Density-matrix conditions for a nine-site piece of the triangular lattice in the attractive Hubbard model

The sites, with one orbital each, lie on a triangular grid:

   1
 2   3   4   5
       6   7   8
     9

The 13 nearest-neighbour bonds are 1–2–3–4–5, 6–7–8, 1–3, 3–6, 4–6, 4–7, 5–7, 5–8 and 6–9. The Hamiltonian is H = −t Σ hᵢⱼ + U Σ nᵢ↑nᵢ↓, where hᵢⱼ = Σσ (c†ᵢσ cⱼσ + h.c.) hops along a bond. Here t = 1 and U = −2, so energies are in units of t.

We bound E₀, the lowest energy of this finite lattice model with 11 electrons and any spin, by minimizing ⟨H⟩ under conditions that every two-electron density matrix obeys. The dual solutions are verified in interval arithmetic.

Bounds are rounded outwards (lower ones down, upper ones up, after a tiny safety margin that can shift even round values). Gaps, gains and their percentages come from the printed numbers.

The one-electron levels are −3.330, −2.020, −1.033, −0.115, 0.700, 1 (twice), 1.753 and 2.045, so 11 free electrons leave an open shell, with one in the two orbitals at 1. The best determinant found gives E₀ ≤ −17.7522 and a Lanczos vector of spin 1/2 over 10,584 determinants gives E₀ ≤ −18.1052, a correlation energy of 0.3530.

Averaged over spin rotations and the symmetry (1↔2), the one- and two-electron density matrices have 1218 distinct entries, which fix ⟨H⟩ and are tied by ⟨Σnᵢ⟩ = 11 and ⟨c†c(Σnᵢ − 11)⟩ = 0. Condition D asks for ⟨A†A⟩ ≥ 0 for every combination A of products cc, which gives blocks of 45 singlet and 36 triplet pairs. Alone, it lets all 55 electron pairs take the ground state of two electrons with the one-body terms divided by 10. That energy is at least −2.0796 for a singlet and −0.5351 for a triplet, so E₀ ≥ 55×(−2.0796) = −114.3780. This puts 4.40 electrons in one orbital.

Q does the same for c†c†, and G for c†c less a constant, with 81 charge and 81 spin operators. T1 and T2 ask for ⟨A†A + AA†⟩ ≥ 0 with A made of ccc or of c†cc, in which three-electron terms cancel. Here their terms lie on at most two sites or on one of the 20 connected triples. Symmetry splits the blocks further.

conditions | largest block | seconds | E₀ ≥ | gap/correlation energy
DQ | 37 | 0.8 | −48.489 | 8607%
DG | 65 | 1.4 | −18.793 | 195%
DQG | 65 | 1.7 | −18.6276 | 148%
DQG + T1 | 92 | 2.1 | −18.6235 | 147%
DQG + T2 terms within a bond | 77 | 1.6 | −18.6276 | 148%
DQG + T2 terms on any two sites | 179 | 2.7 | −18.6096 | 143%
DQG + T1 + T2 | 284 | 8.0 | −18.5513 | 126%
DQG at Sᶻ = ½, without the spin average | 129 | 25 | −18.2642 | 45%

The optima found violate the missing conditions by these lowest eigenvalues, for A with a unit vector of coefficients over distinct products of spin orbitals.

optimum | Q (singlet, triplet) | G (charge, spin) | T1 (spin ½, 3/2) | T2 (spin ½, 3/2)
D | −2.4, −2.3 | −14, −20 | −3.3, −3.2 | −20, −20
DQ | imposed | −2.5, −2.5 | −0.47, −0.41 | −2.5, −2.5
DG | −0.10, −0.039 | imposed | −0.032, ≥ 0 | −0.063, −0.023
DQG | imposed | imposed | −0.014, ≥ 0 | −0.016, −0.0089
DQG + T1 | imposed | imposed | imposed | −0.014, −0.0086

A most violated T2 operator at the DQG optimum has 0.6%, 72.8% and 26.6% of its weight on one, two and three sites. Of the 0.0763 that T1 and T2 gain together, T1 alone brings 5% and T2 within bonds 0%. Taking one block out of DQG lowers its unrounded bound by 29.112 for G's spin block, 0.031 for Q's singlets, 0.024 for G's charge block, 0.010 for D's singlets and 0.004 for Q's triplets, and by under 0.001 for D's triplets. Some of the uncertified optimal moments compare with the symmetry-averaged trial state's as follows.

moment | DQ | DQG | all five | trial state
⟨n₁⟩ | 1.188 | 1.257 | 1.266 | 0.963
⟨n₃⟩ | 1.253 | 0.909 | 0.917 | 1.063
⟨n₄⟩ | 1.248 | 1.016 | 1.012 | 1.015
⟨n₅⟩ | 1.201 | 1.384 | 1.366 | 1.460
⟨n₆⟩ | 1.292 | 1.030 | 1.022 | 1.033
⟨n₁↑n₁↓⟩ | 2.554 | 0.531 | 0.531 | 0.330
⟨n₃↑n₃↓⟩ | 2.387 | 0.298 | 0.290 | 0.315
⟨n₄↑n₄↓⟩ | 2.408 | 0.340 | 0.328 | 0.313
⟨n₅↑n₅↓⟩ | 2.513 | 0.573 | 0.557 | 0.590
⟨n₆↑n₆↓⟩ | 2.316 | 0.342 | 0.328 | 0.315
⟨h₁₂⟩ | 0.377 | 0.756 | 0.752 | 1.316
⟨h₁₃⟩ | 0.328 | 0.792 | 0.790 | 0.737
⟨h₃₄⟩ | 0.268 | 0.817 | 0.833 | 0.827
⟨h₃₆⟩ | 0.256 | 0.822 | 0.828 | 0.785
⟨h₄₅⟩ | 0.234 | 1.012 | 1.003 | 1.108
⟨S₁·S₂⟩ | −0.056 | −0.073 | −0.074 | −0.131
⟨S₁·S₃⟩ | −0.046 | −0.051 | −0.054 | −0.040
⟨S₃·S₄⟩ | −0.033 | −0.048 | −0.054 | −0.051
⟨S₃·S₆⟩ | −0.031 | −0.050 | −0.053 | −0.043
natural occupation 5 | 1.018 | 1.611 | 1.569 | 1.794
natural occupation 6 | 1.000 | 0.879 | 0.891 | 0.877
natural occupation 7 | 1.000 | 0.529 | 0.545 | 0.305

As the electron number N varies, the first three rungs give these lower bounds.

N | best determinant | trial spin | E₀ ≤ | DQ | DG | DQG | last gap/correlation energy
7 | −15.592 | 1/2 | −16.009 | −44.102 | −16.374 | −16.324 | 76%
8 | −16.896 | 0 | −17.342 | −57.295 | −17.495 | −17.451 | 24%
9 | −17.085 | 1/2 | −17.473 | −72.001 | −18.037 | −17.877 | 104%
10 | −17.777 | 0 | −18.214 | −59.897 | −18.479 | −18.334 | 27%
11 | −17.7522 | 1/2 | −18.1052 | −48.489 | −18.793 | −18.6276 | 148%
12 | −18.446 | 0 | −18.808 | −38.688 | −19.052 | −18.907 | 27%
13 | −18.422 | 1/2 | −18.682 | −30.794 | −19.272 | −19.075 | 151%